Magnetization steps of spins 3/2 on a truncated tetrahedron

All 12 sites have spin s = 3/2. H = Σ J Sᵢ·Sⱼ over 18 bonds:
J = 4 on 1–2, 3–9, 4–5, 6–12, 7–8, 10–11
J = 1 on 1–11, 1–12, 2–3, 2–4, 3–4, 5–6, 5–7, 6–7, 8–9, 8–10, 9–10, 11–12
Bound the lowest energy E(S) of each total spin. With M the total Sᶻ, which M are provably the ground state's in H − hM?

Bounds on E(S) are rounded outwards (lower ones down, upper ones up). Gaps, steps and percentages come from the printed numbers.

The polarized state has E(18) = 6×9 + 12×2.25 = 81. A magnon Σ uᵢS⁻ᵢ lowers this by ε if εuᵢ = Σⱼ J sⱼ(uᵢ − uⱼ). Here Σⱼ J sⱼ is 9 on every site, which leads to ε(ε − 9/2)²(ε − 33/2)³(ε² − (33/2)ε + 36)³ = 0. The largest ε is 16.5 (3-fold). With each spin split into 2s spins 1/2, magnons are bosons whose hard cores and SᶻSᶻ repulsion (J > 0) only raise the energy, so E(18 − k) ≥ 81 − 16.5k, and ε is the saturation field. A mode with this ε has u = 1 on {1,3,10} and −1 on {2,9,11}, and 0 elsewhere.

For S = 12, split H − 11.5M into solvable pieces, whose minima add up to a lower bound. S(A) sums the spins on the sites A, and a ⊗ b → c gives the sizes of two spins and of their sum. M′ is a piece's own M:
  4 S₁·S₂ − 8M′ is least at 3/2 ⊗ 3/2 → 1: 4×(−2.75) − 8×1 = −19; likewise S₃·S₉, S₄·S₅, S₆·S₁₂, S₇·S₈ and S₁₀·S₁₁
  0.5 S(1,11,12)² − 3.5M′ is least at spin 5/2: 0.5×8.75 − 3.5×(5/2) = −4.375; likewise S(2,3,4)², S(5,6,7)² and S(8,9,10)²
The pieces' fields total 8 + 3.5 = 11.5 on every site. Subtract the squares' s(s+1) terms, 22.5. The sum is −6×19 − 4×4.375 − 22.5 = −154, so at M = S, E(S) ≥ −154 + 11.5S.

A moment bound minimizes ⟨H⟩ requiring only ⟨O†O⟩ ≥ 0 for spin polynomials O of a given degree (at degree 3, scalars and vectors on connected sites), and that S² acts as S(S+1) in the moments used. From degree 2 it also uses two facts about a sector's lowest state: ⟨[H, Sᵢ·Sⱼ×Sₖ]⟩ = 0, and ⟨[O, [H, O]]⟩ ≥ 0 for O = Σ c Sᵢ·Sⱼ. At S = 12 the sizes are 5 (<0.1 s), 117 (0.1 s) and 417 (0.4 s) moments. Certified bounds on E(S), with the pieces retuned for each S:
S | multiplets | magnons ≥ | pieces ≥ | degree 1 ≥ | degree 2 ≥ | degree 3 ≥ | trial ≤
17 | 11 | 64.50 | 64.50 | 27.74 | 63.00 | 64.05 | 64.50
16 | 66 | 48.00 | 48.00 | 12.16 | 45.94 | 47.39 | 48.35
15 | 286 | 31.50 | 31.50 | −2.51 | 29.81 | 31.44 | 33.10
14 | 989 | 15.00 | 15.00 | −16.26 | 14.61 | 16.44 | 18.13
13 | 2871 | −1.50 | −0.50 | −29.09 | 0.34 | 2.36 | 3.87
12 | 7216 | −18.00 | −16.00 | −41.01 | −12.98 | −10.84 | −10.09
11 | 16,016 | −34.50 | −27.50 | −52.01 | −25.37 | −23.16 | −21.45
10 | 31,812 | −51.00 | −39.00 | −62.09 | −36.80 | −34.57 | −32.41
9 | 57,068 | −67.50 | −49.50 | −71.26 | −47.28 | −45.07 | −42.45
8 | 93,016 | −84.00 | −60.00 | −79.51 | −56.80 | −54.66 | −52.20
7 | 138,216 | −100.50 | −70.50 | −86.84 | −65.36 | −63.32 | −61.03
6 | 187,396 | −117.00 | −81.00 | −93.26 | −72.93 | −71.04 | −69.46
5 | 231,308 | −133.50 | −86.50 | −98.76 | −79.52 | −77.82 | −75.40
4 | 258,192 | −150.00 | −92.00 | −103.34 | −85.11 | −83.62 | −80.89
3 | 256,816 | −166.50 | −97.50 | −107.01 | −89.66 | −88.44 | −85.65
2 | 220,286 | −183.00 | −103.00 | −109.76 | −93.15 | −92.21 | −90.03
1 | 149,226 | −199.50 | −107.00 | −111.59 | −95.53 | −94.83 | −93.24
0 | 52,844 | −216.00 | −111.00 | −112.51 | −96.72 | −96.10 | −95.93

Relative to the spectrum's width, about 81 + 95.93 = 176.93, the worst gaps to the trial energies are 68% for magnons (at S = 0), 8.5% for pieces (at S = 0), 21% for degree 1 (at S = 17), 2.7% for degree 2 (at S = 9) and 1.6% for degree 3 (at S = 3).

M = S is lowest wherever its trial energy − hS is below the lower bound − hS′ of every other spin S′. That proves these steps below saturation:
  M = 0 between h = 0 and −94.83 + 95.93 = 1.1
This, at M = 0, spans 6.7% of the saturation field. The table leaves M = 1, 2, 3, 4, 5, 6, 7, 8, 9, 10, 11, 12, 13, 14, 15, 16 and 17 undecided.